Grand potential of free fermions on the edge-decorated triangular lattice with two types of bond at T = 1/2

The infinite edge-decorated triangular lattice has sites A, B, C and D in each cell (r₁,r₂). With a bare letter meaning cell 0, the bonds of type 1 are the translates of A–B, A–B(−1,0), B–C and B–C(1,−1); those of type 2 are the translates of B–D and B–D(0,−1). Spinless fermions hop with the one-particle matrix h, whose elements are −3 on type 1 and −1 on type 2, at zero chemical potential. With Boltzmann's constant 1, bound W = −T ln 2 − Ω, where Ω is the grand potential per site.

Bounds are rounded outwards (lower ones down, upper ones up), and the gaps between them come from the printed numbers.

Over h's eigenvalues ε, Ω = ⟨ε⟩/2 − T⟨ln 2cosh(ε/2T)⟩. So W is the mean of g(x) = (1/2) ln cosh(√x) over the spectrum of x = h². As a sum of T ln(1 + x/ν²) over Matsubara frequencies ν, g has derivatives of alternating sign. The absolute entries of h map the site weights (2, 3, 2, 1) to (18, 26, 18, 6), at most 9 times as much, so x ≤ 81.

Summing the squares in a row of hᵏ gives the diagonal of h²ᵏ.
At A and C, h²: 2×3² = 18; h⁴: 18² + 6×9² + 4×3² = 846; h⁶: 2×141² + 2×30² + 4×27² + 2×3² = 44496; h⁸: 846² + 2×513² + 4×504² + 4×171² + 2×144² + 2×99² + 4×90² + 8×81² + 2×54² + 2×30² + 4×27² + 4×9² + 2×3² = 2531934.
At B, h²: 4×3² + 2×1² = 38; h⁴: 38² + 4×9² + 2×1² = 1770; h⁶: 4×141² + 2×39² + 4×30² + 8×27² + 2×18² + 4×9² + 4×3² + 2×1² = 93008; h⁸: 1770² + 4×702² + 2×238² + 2×162² + 4×81² + 4×18² + 2×1² = 5297434.
At D, h²: 2×1² = 2; h⁴: 8×3² + 2² + 2×1² = 78; h⁶: 2×39² + 2×18² + 4×9² + 2×1² = 4016; h⁸: 4×171² + 4×144² + 78² + 4×54² + 2×40² + 4×30² + 12×27² + 4×9² + 4×3² + 2×1² = 233566.

For k = 0, 1, …, the moments mₖ = ⟨xᵏ⟩ begin 1, 19, 885, 46504, 2648717, 159677514, 10028209512, 648977452800. The means of (81 − x)xᵏ begin 62, 654, 25181, 1118107, 54868563, 2905669122.

A Gauss, Radau or Lobatto rule replaces the spectrum by a few weighted nodes with the same moments up to order K, fixing none, one or both ends of x's range as nodes. The others are the roots of a polynomial that is orthogonal under the weight which vanishes at those ends. The rule integrates a Hermite interpolant of g, whose remainder has one sign, so rules with a node at 0 give lower bounds and the others upper bounds.
K = 1: Lobatto gives (62/81) g(0) + (19/81) g(81), so W ≥ 0.974.
   Gauss gives g(19), so W ≤ 1.833.
K = 2: Radau gives (524/885) g(0) + (361/885) g(885/19), so W ≥ 1.250.
   Radau gives (961/1092) g(327/31) + (131/1092) g(81) ≈ 1.1248 + 0.4983, so W ≤ 1.624.
K = 3: Lobatto gives 0.5557 g(0) + 0.3997 g(38.50) + 0.044576 g(81) ≈ 0 + 1.1015 + 0.1851, so W ≥ 1.286.
   Gauss, from the roots of 524x² − 29689x + 100351, gives 0.6887 g(3.610) + 0.3113 g(53.05) ≈ 0.423 + 1.026, so W ≤ 1.449.
K = 4: Radau, from the roots of 100351x² − 9169583x + 181492529, gives 0.5294 g(0) + 0.3102 g(28.99) + 0.16041 g(62.384) ≈ 0 + 0.7276 + 0.5779, so W ≥ 1.305.
   Radau, from the roots of 1133506x² − 52854260x + 97159217, gives 0.6259 g(1.917) + 0.3446 g(44.71) + 0.02954 g(81) ≈ 0.235 + 1.033 + 0.123, so W ≤ 1.391.

Gaps are relative to the last row's midpoint, W ≈ 1.32, and some odd K are skipped.
K | W ≥ | W ≤ | gap/W
5 | 1.310 | 1.347 | 2.8%
6 | 1.314 | 1.335 | 1.6%
7 | 1.3151 | 1.3247 | 0.73%
8 | 1.3160 | 1.3215 | 0.42%
10 | 1.3165 | 1.3180 | 0.11%
12 | 1.31664 | 1.31707 | 0.033%
14 | 1.31667 | 1.31680 | 0.0098%
16 | 1.316686 | 1.316721 | 0.0027%
18 | 1.3166889 | 1.3166988 | 0.00075%
20 | 1.3166897 | 1.3166926 | 0.00022%
These rules and 20 exact moments took 0.2 s. The high-temperature series begins 19/4 − 295/8 + 23252/45 − 45028189/5040 ≈ −8450, with growing terms. At K = 8, knowing only x ≤ 162 gives W ≤ 1.3234, and having no ceiling W ≤ 1.3247, which multiply the gap by 1.3 and 1.6.

Now reverse the hopping's sign on the B–C(1,−1) bonds.
At A and C, h²: 2×3² = 18; h⁴: 18² + 6×9² + 4×3² = 846; h⁶: 2×141² + 4×27² + 2×24² + 2×3² = 43848.
At B, h²: 4×3² + 2×1² = 38; h⁴: 38² + 4×9² + 2×1² = 1770; h⁶: 4×141² + 2×39² + 8×27² + 4×24² + 4×9² + 4×3² + 2×1² = 91064.
At D, h²: 2×1² = 2; h⁴: 8×3² + 2² + 2×1² = 78; h⁶: 2×39² + 4×9² + 2×1² = 3368.
The moments become 1, 19, 885, 45532, 2500973, 144057474, …, first differing at m₃. With the same K for both models, it takes K = 8 to prove that this raises Ω, by W ≤ 1.3129 against the old bound, W ≥ 1.3160.